A ring of 16 squares around 1/4 of a flux quantum

A B C D ·
E ○ F G H
I J K L M
N O P · ·

A flux f = 1/4 threads the hole ○, and the lettered unit squares are field-free, with Neumann walls. Bound the lowest eigenvalue λ₁ of the continuum magnetic Laplacian.

Bounds, including those on the difference between two levels, are rounded outwards (lower ones down, upper ones up). Gaps and that difference come from the printed bounds.

For an upper bound, let ψ have constant modulus, and let its phase change only across the strips from the hole to the outside: B and E of length 1; JO of length 2; FGH of length 3. They add like resistors, to Σ1/length = 17/6, so λ₁ ≤ (π/2)²/(16×17/6) ≤ 0.0545.

From below, split ψ into its means on the squares and a remainder, which costs at least π². That gives 1/λ₁ ≤ 1/a + 1/π², where a is the lowest level of the squares' graph Laplacian, with the phase π/2 on IJ and NO. Less 0.022, that matrix has these Gaussian pivots:

square | neighbours | diagonal | pivot
A | B E | 1.978 | 1.978
B | A C | 1.978 | 1.472
C | B D F | 2.978 | 2.299
D | C G | 1.978 | 1.543
E | A I | 1.978 | 1.233
F | C G K | 2.978 | 2.391
G | D F H L | 3.978 | 2.619
H | G M | 1.978 | 1.596
I | E J N | 2.978 | 2.144
J | I K O | 2.978 | 2.512
K | F J L P | 3.978 | 3.016
L | G K M | 2.978 | 1.974
M | H L | 1.978 | 0.494
N | I O | 1.978 | 1.390
O | J N P | 2.978 | 1.379
P | K O | 1.978 | 0.0011

All 16 are positive, so a > 0.022 and λ₁ ≥ 0.0219. On Crouzeix–Raviart triangles of diameter h:

h | edges | Liu's bound | linear Ritz | gap/Ritz | time
1 | 107 | 0.0243 | 0.0312 | 22% | 10 ms
1/2 | 406 | 0.0259 | 0.0288 | 10% | 20 ms
1/4 | 1580 | 0.0267 | 0.0279 | 4.3% | 40 ms
1/8 | 6232 | 0.02706 | 0.02750 | 1.6% | 0.2 s

Given Liu's bound on a higher level, Lehmann–Goerisch with quartic elements encloses two.

f | graph bound | given | λ₁ | λ₂ | strips' bound
1/12 | 0.00255 | λ₃ ≥ 0.546 | 0.003184 to 0.003185 | 0.3492 to 0.3493 | π²/1632 ≤ 0.00605
1/6 | 0.0100 | λ₃ ≥ 0.57 | 0.01252 to 0.01253 | 0.3181 to 0.3182 | π²/408 ≤ 0.0242
1/4 | 0.0219 | λ₃ ≥ 0.596 | 0.02727 to 0.02728 | 0.2800 to 0.2801 | 3π²/544 ≤ 0.0545
1/3 | 0.0368 | λ₃ ≥ 0.618 | 0.04567 to 0.04568 | 0.2424 to 0.2425 | π²/102 ≤ 0.0968
5/12 | 0.0513 | λ₃ ≥ 0.633 | 0.06351 to 0.06352 | 0.2122 to 0.2123 | 25π²/1632 ≤ 0.152
1/2 | 0.0581 | λ₃ ≥ 0.638 | 0.07182 to 0.07183 | 0.1996 to 0.1997 | 3π²/136 ≤ 0.218

At f = 1/2 they avoid crossing by 0.127 to 0.128, and the lower quartic state has these probabilities, in percent and uncertified:

 0.1  1.6  5.3  7.7    ·
 0.9    ○  7.1  8.9 10.3
 3.8  5.9  7.9  9.5 10.6
 5.7  6.7  8.0    ·    ·